Casimir inequalities for the spin-(3/2, 1) Heisenberg two-leg ladder

Each cell n ∈ ℤ has spins aₙ and bₙ of lengths 3/2 and 1 (ħ = 1), and

H = Σₙ [4 (aₙ·aₙ₊₁ + bₙ·bₙ₊₁) + aₙ·bₙ].

Bound the ground-state energy per cell, e, in exact rationals by adding angular momenta.

Bounds and percentage ranges are rounded outwards (lower ends down, upper ends up), but a fraction's decimal after ≈ is rounded to the nearest. The gap and percentages come from the printed bounds.

Averaged over n, let x = ⟨aₙ·aₙ₊₁⟩, y = ⟨bₙ·bₙ₊₁⟩ and z = ⟨aₙ·bₙ⟩, so that e = 4x + 4y + z. A block here is two groups of spins, with one coupling inside each and one between them. The pairs in a group of total length A add up to [A(A + 1) − Σs(s + 1)]/2, and groups of lengths A ≥ B have a scalar product in [−B(A + 1), AB]. A block's lowest level is a linear inequality on the means, and a linear program combines these.

Single bonds give x ≥ −15/4, y ≥ −2 and z ≥ −5/2, so e ≥ −15 − 8 − 5/2 = −51/2 = −25.5.

Blocks of three spins:
- a₂·(a₁ + a₃) ≥ −3/2×(3 + 1), so x ≥ −3 (the last optimum had −15/4).
- b₂·(b₁ + b₃) ≥ −1×(2 + 1), so y ≥ −3/2 (was −2).
- b₂·(b₁ + a₂) ≥ −1×(5/2 + 1), so y + z ≥ −7/2 (was −9/2).
Then e = 4x + 3y + (y + z) ≥ −12 − 9/2 − 7/2 = −20. An optimal point is x = −3, y = −3/2, z = −2.

Blocks of four spins:
- b₂·(b₁ + a₂ + b₃) ≥ −1×(7/2 + 1), so 2y + z ≥ −9/2 (was −5).
Then e = 4x + 2y + (2y + z) ≥ −12 − 3 − 9/2 = −39/2 = −19.5. An optimal point is x = −3, y = −3/2, z = −3/2. Such blocks of five or six gain nothing in x, y and z alone.

All two-group blocks of up to six among seven consecutive spins (ordered a₁, b₁, a₂, …), with 10 unknowns, stay at −39/2.

From above, take products of blocks in which two groups at full length are coupled to their least total spin. The projection theorem gives the moments, and a bond between blocks has their product. Periods of 1, 2, 3 and 4 cells were searched.
- Single spins, repeated every two cells: point a₁, b₂ up and b₁, a₂ down. Then x = −9/4, y = −1 and z = −3/2, so e ≤ −29/2 = −14.5.
- Pairs: nothing lower was found.
- Up to five spins, repeated every four cells: couple b₁ + b₃ (spin 2) with b₂ to total spin 1, pointing down, so that, for example, ⟨b₁·b₂⟩ = −3/2, ⟨bᶻ₁⟩ = −3/4 and ⟨bᶻ₂⟩ = 1/2; couple a₃ + b₄ + a₅ (spin 4) with a₄ to total spin 5/2, pointing up, so that, for example, ⟨a₄·b₄⟩ = −15/8, ⟨a₃·a₄⟩ = −45/16, ⟨bᶻ₄⟩ = 25/28, ⟨aᶻ₃⟩ = 75/56 and ⟨aᶻ₄⟩ = −15/14; point a₂ down. Then x = (−2×225/112 − 2×45/16)/4 = −135/56, y = (−2×3/2 − 2×75/112)/4 = −243/224 and z = (−2×225/224 − 3/4 − 15/8)/4 = −519/448, so e ≤ −969/64 ≈ −15.1406.

Numerically, locally translation-invariant density matrices on 7 spins certify e ≥ −18.659 (2 s for the best cluster tried), and a matrix-product state of bond dimension 32 certifies e ≤ −17.813 (0.9 s). The gap between the rational bounds −39/2 and −969/64 is 4.36, about 24% of |e| ≈ 17.813. By the numerical bounds, the rational lower bound's own error is 19 to 39% of that gap.

The matrix-product state has x = −2.784, y = −1.347 and z = −1.288 (uncertified). Its excess over −39/2, which includes its own error, is the sum of each inequality's slack times its multiplier:

inequality | slack | multiplier | product
x ≥ −3 | 0.216 | 4 | 0.864
y ≥ −3/2 | 0.153 | 2 | 0.306
2y + z ≥ −9/2 | 0.518 | 1 | 0.518

These products, from the rounded means, add up to 1.688.

With coupling J on the z bonds, e = 4x + 4y + Jz. Other blocks then matter too:
- a₂·(a₁ + b₂ + a₃) ≥ −3/2×(4 + 1), so 2x + z ≥ −15/2.

J | optimal x, y, z | e ≥
0 to 4 | −3, −3/2, −3/2 | −18 − (3/2)J
4 to 16 | −5/2, −1, −5/2 | −14 − (5/2)J